He⁺ in a slit ball: Temple and Lehmann bounds

In atomic units, H = −½∇² − 2/r acts in the 3D continuum region r < 4, 0 < φ < 2π, with ψ = 0 at r = 4 and ψ = 0 on the flat part of the boundary. The wave function is regular at r = 0. Enclose E, the second level with the angular factor (sin θ)^(1/2) sin(φ/2). Levels are counted within that sector.

Bounds, including intermediate ones, are rounded outwards (lower ones down, upper ones up). Gaps and percentages come from the printed numbers.

If E < ρ ≤ E₃, the third level, then (H − E)(H − ρ) ≥ 0. That gives Temple's E ≥ ⟨H⟩ − variance/(ρ − ⟨H⟩) whenever ⟨H⟩ < ρ. Removing the wall at r = 4 lowers every level, to the Coulomb level n = 1/2 + 3 = 7/2, so E₃ ≥ −2²/(2·3.5²) ≥ −0.1633. A share 0.52 of the kinetic energy holds −2/r above its level n = 3/2, −(8/9)/0.52. The other 0.48 sees the empty cavity, whose third level exceeds 3.234, so E₃ ≥ 0.48·3.234 − (8/9)/0.52 ≥ −0.1571. The tangent 2/r ≤ (15/32)/r² + 32/15 turns the empty cavity's Bessel order 1 into 1/4. That function's third positive zero exceeds 9.042, so E₃ ≥ 9.042²/32 − 32/15 ≥ 0.4215. For a higher floor, a polynomial with two nodes whose local energy Hψ/ψ is proved to exceed 1.68 shows that E₃ does too. Rounding down, take ρ = 1.6.

The angular factor is an eigenfunction of the angular Laplacian with eigenvalue −3/4. Put r = 4x and write the radial function as r^(1/2) f(x). On 0 < x < 1,
  Hf = [−x f″ − 3f′ − 16f]/(32x).
The measure is x³ dx, and f needs f(1) = 0. The first three basis functions are
  f₁ = 1 − x,  Hf₁ = −(13/32)/x + 1/2
  f₂ = x − x²,  Hf₂ = −(3/32)/x − 1/4 + ½x
  f₃ = x² − x³,  Hf₃ = −1/4 − (1/32)x + ½x²
i, j | ⟨fᵢ, fⱼ⟩ | ⟨fᵢ, Hfⱼ⟩ | ⟨Hfᵢ, Hfⱼ⟩
1, 1 | 1/60 | −17/1920 | 59/6144
1, 2 | 1/105 | −7/1920 | 161/30720
2, 2 | 1/168 | −1/896 | 119/30720
1, 3 | 1/168 | −11/6720 | 227/61440
2, 3 | 1/252 | −1/6720 | 521/143360
3, 3 | 1/360 | 1/2304 | 289/71680

The 2×2 secular equation 192ε² + 42ε − 77 = 0 has roots −0.75202 and 0.53328 (rounded up), so E ≤ 0.53328. Lehmann's vector, which maximizes the Temple bound, is near
  f = f₁ − 3f₂ = 1 − 4x + 3x²,
  Hf = −(1/8)/x + 5/4 − (3/2)x,
with ⟨H⟩ = 5/22 ≈ 0.227 and variance 0.9427. Subtracting 0.9427/1.373 ≈ 0.687 gives E ≥ −0.460.
The 3×3 secular equation 1024ε³ − 1856ε² − 1866ε + 381 = 0 has roots −0.84922, 0.17628 and 2.4855 (rounded up), so E ≤ 0.17628. Lehmann's vector is near
  f = 6f₁ − 19f₂ + 11f₃ = 6 − 25x + 30x² − 11x³,
  Hf = −(21/32)/x + 5 − (315/32)x + (11/2)x²,
with ⟨H⟩ = 665/3264 ≈ 0.2037 and variance 0.09762. Subtracting 0.09762/1.396 ≈ 0.0699 gives E ≥ 0.1338.

More polynomials close the gap, which is given relative to Δ = E₃ − E ≈ 1.54:
functions | Ritz upper | Temple with Ritz's vector | Lehmann lower | gap/Δ | seconds
2 | 0.54 | −0.79 | −0.46 | 0.65 | 0.002
3 | 0.177 | 0.044 | 0.135 | 0.027 | 0.003
4 | 0.1494 | 0.1436 | 0.1465 | 0.0019 | 0.004
5 | 0.1488501 | 0.1488344 | 0.1488465 | 2.3e-6 | 0.005
7 | 0.1488493014 | 0.1488492959 | 0.1488492990 | 1.6e-9 | 0.007

The lower bound that each floor gives, with three functions:
floor | ρ | Lehmann
free atom | −0.1633 | no bound
shared kinetic energy | −0.1571 | no bound
inverse-square tangent | 0.4215 | −0.1522
local energy | 1.68 | 0.1394
At ρ = 1.6, raising the lower bound from 0.135 to 0.1488492990 closes 33% of the 3-function gap.

Local-energy bounds on the same level with ∂ψ/∂r = −σψ at r = 4:
σ | lower | upper
0 | −0.4006 | −0.4005
0.2 | −0.3216 | −0.3215
2 | −0.0262 | −0.0261
∞ (ψ = 0) | 0.1488 | 0.1489
The level crosses zero between σ = 2 and ∞.